Building a superpotential for the attractive Hellmann potential, one function at a time

In the continuum in three dimensions, H = −½∇² + V(r) in atomic units, with V(r) = −(1 + 4e^(−r))/r. Bound the lowest level E with ℓ = 0 and with ℓ = 1 by factorizing H. Errors are relative to the binding energy.

Bounds are rounded outwards (lower ones down, upper ones up). Errors come from the printed numbers, unless stated otherwise.

For ℓ = 0 and any φ(r), let A = d/dr − 1/r + φ. On reduced radial functions H = ½A†A + L, where L = V + ½(φ′ + 2φ/r − φ²), so E ≥ inf L (Barta), as A†A ≥ 0. If the solution of Au = 0 has a finite norm and energy, it gives the upper bound ⟨L⟩. Maximizing inf L is a convex problem. Of 27 candidate terms, each step adds the one that does best and can be rounded and proved in interval arithmetic, with near ties going to the shorter formula. A few of the others, picked by rank, are compared with it, using unrounded and uncertified optima. The tables give each step's bounds, L at a few radii, and the time to round and prove the lower bound. Errors are measured from the middle of the node count's interval.

1. Alone, 1/(1 + r) leaves an error of 21%. Using e^(−r) instead would make it 1.2 times as large, and using a constant instead would make it 1.8 times as large. With φ = 6/(1 + r), L = −1/r + 6/(r(1 + r)) − 21/(1 + r)² − 4e^(−r)/r ≥ −10.97, tightest at r ≈ 0.19. Here u = r (1 + r)⁻⁶.
2. Adding r e^(−r) removes 96% of the error. That gain would be 99.6% as large with r/√(0.25 + r²), 98% with r e^(−r²) and under 1% with 1/r. With φ = 5/(1 + r) + 4.6r e^(−r), L = −1/r + 5/(r(1 + r)) − 15/(1 + r)² − 4e^(−r)/r + 6.9e^(−r) − 2.3r e^(−r) − 23r e^(−r)/(1 + r) − 10.58r²e^(−2r) ≥ −9.121, tightest at r ≈ 0.28. Here u = r (1 + r)⁻⁵ exp(4.6e^(−r) + 4.6r e^(−r)).
3. Adding a constant removes 94% of the error. That gain would be 83% as large with r e^(−4r²), 59% with r e^(−2r) and 8.7% with 1/r. With φ = 1.1/(1 + r) + 0.68r e^(−r) + 3.905, L = 2.905/r − 7.6245125 + 1.1/(r(1 + r)) − 4.2955/(1 + r) − 1.155/(1 + r)² − 4e^(−r)/r + 1.02e^(−r) − 2.9954r e^(−r) − 0.748r e^(−r)/(1 + r) − 0.2312r²e^(−2r) ≥ −9.0396, tightest at r ≈ 0.12 and 0.50.
4. Adding r/(1 + r²) removes 95% of the error. That gain would be 99% as large with e^(−5r). With φ = 0.855/(1 + r) + 0.676r e^(−r) + 4.14542 − 0.18567r/(1 + r²), φ′ = −0.855/(1 + r)² + 0.676(1 − r)e^(−r) + 0.18567(1 + r)(r − 1)/(1 + r²)² and L ≥ −9.03489, tightest at r ≈ 0.089, 0.30 and 0.71.

A validated node count gives −9.03465064 < E < −9.03465063.
step | lower | error | upper | error | L(0.03) | L(0.14) | L(0.27) | L(0.49) | L(1) | time
1 | −10.97 | 21% | −8.74 | 3.3% | 11.65 | −10.55 | −10.54 | −8.28 | −4.72 | 10 ms
2 | −9.121 | 0.96% | −9.0280 | 0.074% | −9.083 | −9.089 | −9.120 | −9.000 | −7.692 | 30 ms
3 | −9.0396 | 0.055% | −9.0346429 | 0.000086% | −8.9630 | −9.0389 | −9.0350 | −9.0393 | −8.9731 | 50 ms
4 | −9.03489 | 0.0026% | −9.03465047 | 1.8×10⁻⁶% | −9.03057 | −9.03474 | −9.03487 | −9.03462 | −9.03026 | 0.1 s

Refitting without one term multiplies the final unrounded error by 15000 (1/(1 + r)), 95 (r e^(−r)), 230 (a constant) and 20 (r/(1 + r²)). At step 4 the dual optimum (uncertified), the lowest-energy distribution that these terms can't rule out, puts probabilities 0.22, 0.65 and 0.13 at r ≈ 0.0860, 0.302 and 0.710. Its ⟨r⟩ ≈ 0.308 and ⟨V⟩ ≈ −21.0 compare with the true 0.308 and −21.1.

For ℓ = 1, L = V + ½(φ′ + 4φ/r − φ²).

1. Alone, e^(−0.2r) leaves an error of 6.3%. Using 1/(5 + r) instead would make it 1.3 times as large, and using 1/√r instead would make it 12 times as large. With φ = 2.5e^(−0.2r), L = −1/r + 5e^(−0.2r)/r − 0.25e^(−0.2r) − 3.125e^(−0.4r) − 4e^(−r)/r ≥ −0.694, tightest at r ≈ 1.4.
2. Adding r e^(−r²) removes 59% of the error. That gain would be 71% as large with r/(1 + r²). With φ = 2.5e^(−0.2r) − 0.09r e^(−r²), L = −1/r + 5e^(−0.2r)/r − 0.25e^(−0.2r) − 3.125e^(−0.4r) − 4e^(−r)/r − 0.225e^(−r²) + 0.09r²e^(−r²) + 0.225r e^(−r(0.2 + r)) − 0.00405r²e^(−2r²) ≥ −0.67, tightest at r ≈ 0.47 and 1.6.
3. Adding r e^(−r) removes 5.9% of the error. That gain would be 110% as large with r e^(−0.25r²) (a longer formula, which leaves nearly the same error). With φ = 2.5e^(−0.2r) − 0.06r e^(−r²) − 0.04r e^(−r), L = −1/r + 5e^(−0.2r)/r − 0.25e^(−0.2r) − 3.125e^(−0.4r) − 4e^(−r)/r − 0.1e^(−r) + 0.02r e^(−r) + 0.1r e^(−1.2r) − 0.0008r²e^(−2r) − 0.15e^(−r²) + 0.06r²e^(−r²) + 0.15r e^(−r(0.2 + r)) − 0.0024r²e^(−r(1 + r)) − 0.0018r²e^(−2r²) ≥ −0.669, tightest at r ≈ 0.50 and 1.4.

A validated node count gives −0.6531 < E < −0.6530.
step | lower | error | upper | error | L(0.3) | L(0.7) | L(1.2) | L(2) | L(4) | time
1 | −0.694 | 6.3% | u ∉ L² | – | −0.522 | −0.636 | −0.690 | −0.667 | −0.450 | 9 ms
2 | −0.67 | 2.6% | u ∉ L² | – | −0.662 | −0.663 | −0.663 | −0.659 | −0.450 | 30 ms
3 | −0.669 | 2.4% | u ∉ L² | – | −0.664 | −0.667 | −0.667 | −0.651 | −0.447 | 50 ms